Bounds on ground-state correlations in the Hubbard model on the square lattice with diagonal bonds at n = 1

Spin-½ electrons move on an infinite two-dimensional lattice. The bond vectors, in the lattice basis, are of two types:
  α (sides): (1,0), (0,1), with t = 1
  β (diagonals): (1,1), (1,−1), with t = −0.5
Each site has eight bonds.

  H = −Σ_bonds t T_ij + Σ_sites U d_i,

with T_ij = Σ_σ (c†_iσ c_jσ + h.c.), n_i = n_i↑ + n_i↓ and d_i = n_i↑ n_i↓. Here U = 6. There is n = 1 electron per site, and e is the ground-state energy per site. What can be proved about ⟨d(00)⟩ and ⟨T(00,01)⟩ and about other local means, in any ground state averaged over the translations and point symmetries of H? Sites are named by position, so 10 is the site at (1,0).

Bounds and proved ranges are rounded outwards (lower ends down, upper ends up), and a tiny safety margin can shift even round values. Percentages and ratios come from the printed numbers.

Averaging also over spin rotations changes none of the means bounded here. The state's expectation values (moments) have the given density, and obey four more kinds of constraint. Minimizing and maximizing a mean over all symmetric moments that do so is a semidefinite program, whose dual certifies the range.

Positivity: ⟨O†O⟩ ≥ 0 for every O on one bond, and for all linear combinations of the following. Operators are taken from windows: those of radius 0 to 2, counted in bonds, around the sites 00 01 10 hold 3, 15 and 35 sites. The largest supplies c_i; b_i. That of radius 0 supplies S_i; {n_i, n_i²}; c_i c_i; c†_i c_j; c_i c_j; ñ_i c_j; S_i c_j; c†_i c_j c_j; S_i S_j; c†_i c_j c_k; S_i b_j; ñ_i ñ_j c_k. Here a pair i, j is a bond; a triple i, j, k is any three connected sites; ñ_i = n_i − 1; b_iσ = (2n_i,−σ − 1)c_iσ; S is the spin. Adjoints and all spin components are included. Positivity is also imposed for all O on the sites 00 01 10 11. These involve 803 moments and give e ≥ −0.868.

Energy: a ground state lies below every trial state. Uncorrelated sites, filled at random so as to minimize just the on-site terms, have energy 0. A Hartree–Fock state in a doubled cell (local spins up to 0.41, hardly any net spin) gives e ≤ −0.592. Separate strips holding 3/4 of the bonds, in matrix-product states of bond dimension 120, give e ≤ −0.576. So the moments' energy is held below −0.592.

Stationarity: ⟨[H, O]⟩ = 0 for every number-conserving O. A search among O of low degree gave ten independent equations with no new moments, raising the bound to −0.865. Examples follow. We write P_ij = c†_i↑ c†_i↓ c_j↓ c_j↑ + h.c., X_ij = Σ_σ (c†_iσ c_jσ + h.c.) n_i,−σ, Y_ij = Σ_σ (c†_iσ c_jσ + h.c.)(n_i,−σ − n_j,−σ)², S_ij = ½ c†_i σ c_j + h.c. (σ being the Pauli matrices) and R_kij = c†_k↑ c†_k↓ (c_i↓ c_j↑ + c_j↓ c_i↑) + h.c.
O = Σ_σ n_i,−σ c†_iσ c_jσ − h.c., with i = 20, j = 10, gives after merging equivalent terms
  4⟨d(10)⟩ − ⟨n(10) n(11)⟩ + 4⟨S(10)·S(11)⟩ + 2⟨P(10,11)⟩ − ⟨X(10,11)⟩ + 3⟨Y(10,11)⟩ + 2⟨X(10,21)⟩ + ⟨X(00,20)⟩ − ⟨X(01,20)⟩ − ⟨n(10) T(11,20)⟩ + 0.5⟨n(11) T(10,20)⟩ + 4⟨S(10)·S(11,20)⟩ − 2⟨S(11)·S(10,20)⟩ + 2⟨R(10,11,20)⟩ − ⟨R(11,10,20)⟩ − 0.5⟨n(20) T(10,30)⟩ + 2⟨S(20)·S(10,30)⟩ + ⟨R(20,10,30)⟩ + 0.5⟨n(20) T(10,31)⟩ − 2⟨S(20)·S(10,31)⟩ − ⟨R(20,10,31)⟩ = 0.
Without stationarity, the moments found at the lowest and highest ⟨d(00)⟩ make it −1.30 and 1.12.
O = Σ_σ n_i,−σ c†_iσ c_jσ − h.c., with i = 22, j = 11, gives after merging equivalent terms
  −2⟨d(11)⟩ + 2⟨X(11,12)⟩ + 0.5⟨n(11) n(22)⟩ − 2⟨S(11)·S(22)⟩ − ⟨P(11,22)⟩ + 3⟨Y(11,22)⟩ − ⟨X(11,13)⟩ + 2⟨X(01,22)⟩ − 0.5⟨X(00,22)⟩ − ⟨n(11) T(12,22)⟩ + 4⟨S(11)·S(12,22)⟩ + 2⟨R(11,12,22)⟩ + 0.5⟨n(22) T(11,13)⟩ − 2⟨S(22)·S(11,13)⟩ − ⟨R(22,11,13)⟩ − ⟨n(22) T(11,23)⟩ + 4⟨S(22)·S(11,23)⟩ + 2⟨R(22,11,23)⟩ + 0.25⟨n(22) T(11,33)⟩ − ⟨S(22)·S(11,33)⟩ − 0.5⟨R(22,11,33)⟩ = 0.
Without stationarity, the moments found at the lowest and highest ⟨d(00)⟩ make it 0.11 and −0.32.

Stability: the state is a ground state of H − μN for some chemical potential μ, so ⟨O†[H − μN, O]⟩ ≥ 0. This is imposed for linear combinations of one-site operators from the window of radius 0. Since μ is unknown, they have to conserve N. For Hermitian O it is the sum rule ⟨[O, [H, O]]⟩ ≥ 0:
  O = d(00) gives 4⟨X(00,01)⟩ − 2⟨X(00,11)⟩ ≥ 0;
  O = n(00) gives 4⟨T(00,01)⟩ − 2⟨T(00,11)⟩ ≥ 0.

The table has the proved ranges as constraints are added, and then as some are weakened again.
constraints | ⟨d(00)⟩ | ⟨T(00,01)⟩ | seconds
single bonds and energy | 0.001 to 0.458 | −0.205 to 2.000 | <0.1
positivity and energy | 0.019 to 0.193 | 0.205 to 0.807 | 7
+ stationarity | 0.029 to 0.184 | 0.215 to 0.781 | 7
+ stability | 0.029 to 0.184 | 0.215 to 0.781 | 7
no energy ceiling | 0.000 to 0.501 | −0.244 to 0.808 | 6
no energy ceiling and no stability | 0.000 to 0.501 | −0.809 to 0.808 | 6
For ⟨d(00)⟩, stationarity narrows the range by 11%. With no ceiling it is 3.2 times as wide. For ⟨T(00,01)⟩, stationarity narrows the range by 6.0%. With no ceiling it is 1.9 times as wide, and there stability cuts 35% of the range.

With all constraints, the proved ranges are these, beside uncertified values.
mean | bonds apart | proved range | best trial state
⟨d(00)⟩ | 0 | 0.029 to 0.184 | 0.079
⟨T(00,01)⟩ | 1 | 0.215 to 0.781 | 0.533
⟨T(01,10)⟩ | 1 | −0.600 to 0.133 | 0.000
⟨S(01)·S(10)⟩ | 1 | −0.578 to 0.219 | 0.172
⟨S(00)·S(01)⟩ | 1 | −0.400 to 0.113 | −0.198
⟨n(01) n(10)⟩ | 1 | 0.828 to 1.151 | 0.998
⟨n(00) n(01)⟩ | 1 | 0.835 to 1.091 | 0.965
⟨P(01,10)⟩ | 1 | −0.141 to 0.143 | −0.002
⟨P(00,01)⟩ | 1 | −0.059 to 0.131 | 0.035

The sign of the spin correlation is left open for ⟨S(01)·S(10)⟩ and ⟨S(00)·S(01)⟩. The energy itself is known to 46% of the 0.592 gained over the uncorrelated sites: −0.865 ≤ e ≤ −0.592.